Pairing of 9 active protons in the orbits above ⁷⁸Ni: quasi-spin bounds

Above a frozen core, the model keeps four levels (f5/2, p3/2, p1/2, g9/2) at ε = 0, 1.1, 2.5, 4 MeV, with room for 3, 2, 1, 5 time-reversed pairs. Of the 9 protons, one in p3/2 stays unpaired (seniority 1), and its fixed energy 1.1 is left out. With p_j pairs in level j, and S₊ = Σ S_j₊ creating a pair in any state,
H = 2.2 p₂ + 5 p₃ + 8 p₄ − G S₊S₋, G = 1 MeV.
Bound the lowest energy E in this sector.

Bounds are rounded outwards (lower ones down, upper ones up), and the terms that go into them to the safe side. Gaps come from the printed numbers, unless stated otherwise.

Blocking leaves Ω = 3, 1, 1, 5 places for 4 pairs. The levels are quasi-spins 3/2, 1/2, 1/2, 5/2, with S_j₊S_j₋ = p_j(Ω_j − p_j + 1). The Fermi sea p = (3, 1, 0, 0) gives E ≤ 2.2 − 1·(3·1 + 1·1) = −1.8. The total quasi-spin is ≤ 5, so its Casimir gives S₊S₋ ≤ 4·7 = 28 and E ≥ 2.2 − 1·28 = −25.8. The state φ that attains 28 fills each level to 2/5, and has energy (2/5)·47.2 − 28 ≤ −9.12.

Pair vibrations (RPA). Close the lowest two levels, with four pairs and energy 2.2. Let b = S_j₋/√Ω_j above and S_j₊/√Ω_j below. Then b†b is at most the number of excitations and [b, b†] ≤ 1, so Bogoliubov's sum of squares for true bosons, if stable, still bounds H from below. Give the bosons the coupling 0.29, and bound the other 0.71 of G by the Casimir. The modes solve
3/z + 1/(z − 2.2) + 1/(5 − z) + 5/(8 − z) = 1/0.29.
At z = 3.346 the left side is at most 0.89660 + 0.87261 + 0.60460 + 1.07435 < 1/0.29, so this chemical potential is stable, and the roots below that are ≤ 0.916 and 3.346. Their shifts from the closed levels give the zero-point energy, so E ≥ 2.2 − (0.916 − 0) − (3.346 − 2.2) − 0.71·28 ≥ −19.75.

Schur complement. The state φ draws 4 of 10 places without replacement, so its energy variance is (4·6/9)·[349.84/10 − (47.2/10)²] ≤ 33.882. Orthogonal to φ the quasi-spin is ≤ 4, so S₊S₋ ≤ 3·6 and H ≥ 2.2 − 1·18 = −15.8. The lower root of (−9.12 − E)(−15.8 − E) = 33.882 gives E ≥ −19.18.

Barta. No off-diagonal element of H is positive, so E is at least the least local energy Hψ/ψ of any ψ > 0. With the amplitude Π x_j^p_j on each placement of the 4 pairs, Hψ/ψ = Σ 2ε_j p_j − G[4 + (Σ p_j/x_j)(Σ (Ω_j − p_j) x_j)]. For x = 1, 0.842, 0.58, 0.466, the five lowest of the 15 fillings p and the highest are
(3, 1, 0, 0): 2.2 − 1·(4 + 4.188·2.91) ≥ −13.99
(3, 0, 1, 0): 5 − 1·(4 + 4.725·3.172) ≥ −13.99
(0, 0, 1, 3): 29 − 1·(4 + 8.162·4.774) ≥ −13.97
(0, 0, 0, 4): 32 − 1·(4 + 8.584·4.888) ≥ −13.96
(2, 1, 1, 0): 7.2 − 1·(4 + 4.912·3.33) ≥ −13.16
(1, 1, 0, 2): 18.2 − 1·(4 + 6.48·3.978) ≥ −11.58
So E ≥ −13.99.

Two-level pieces. Write H as a sum of three pieces, each with one step of the spectrum and a share of G, so that E is at least the sum of their minima. With q pairs above level k, a piece is tridiagonal in q, for two quasi-spins that Perron–Frobenius makes maximal.
k | piece | quasi-spins | q | lowest ≥
1 | 2.2 q − 0.26 S₊S₋ | 3/2, 7/2 | 1 to 4 | −2.212
2 | 2.8 q − 0.36 S₊S₋ | 2, 3 | 0 to 4 | −4.805
3 | 3 q − 0.38 S₊S₋ | 5/2, 5/2 | 0 to 4 | −6.209
Piece 1 has diagonal (−0.4, 0.24, 1.92, 4.64) and off-diagonal −0.26·(6, √60, √48). Shifted by 2.212, its pivots are 1.81, 1.11, 0.474, 0.014 > 0.
Piece 2 has diagonal (−1.44, −1.52, −0.16, 2.64, 6.88) and off-diagonal −0.36·(√24, √60, √72, √48). Shifted by 4.805, its pivots are 3.37, 2.36, 1.35, 0.538, 0.13 > 0.
Piece 3 has diagonal (−3.04, −2.32, −0.08, 3.68, 8.96) and off-diagonal −0.38·(√40, √72, √72, √40). Shifted by 6.209, its pivots are 3.17, 2.07, 1.10, 0.416, 1.3 > 0.
Summing all three, E ≥ −13.23.

The projected BCS state (S₁₊ + 0.79 S₂₊ + 0.58 S₃₊ + 0.43 S₄₊)⁴|blocked⟩/4! has a squared norm of about 8.10, the t⁴ coefficient of (1 + t)³ (1 + 0.6241 t) (1 + 0.3364 t) (1 + 0.1849 t)⁵. It has ⟨p⟩ ≈ 1.98, 0.533, 0.360, 1.12 and, from unrounded values, Σ 2ε_j⟨p_j⟩ ≤ 11.9733 and ⟨S₊S₋⟩ ≥ 24.5295, so E ≤ 11.9733 − 1·24.5295 ≤ −12.556. Barta's least and greatest local energies Hψ/ψ for a converged ψ > 0 (15 components, 10 ms) give −12.570 ≤ E ≤ −12.569, with ⟨p⟩ ≈ 1.98, 0.535, 0.358, 1.12. That upper bound is a gain of 10.769 MeV on the sea, of which this projected state misses 0.12%.

The column G = 1 gives the gap from each lower bound above to −12.569, as a share of that gain. The other two use their own gains, and retuned, unrounded bounds.
method | G = 0.25 | G = 1 | G = 4 | time
Casimir | 1669% | 123% | 20% | <1 ms
bosons | 34% | 67% | 12% | 80 ms
Schur | 1546% | 61% | 0.65% | <1 ms
Barta | 171% | 13% | 0.50% | 20 ms
two-level pieces | 161% | 6.1% | 0.20% | 30 ms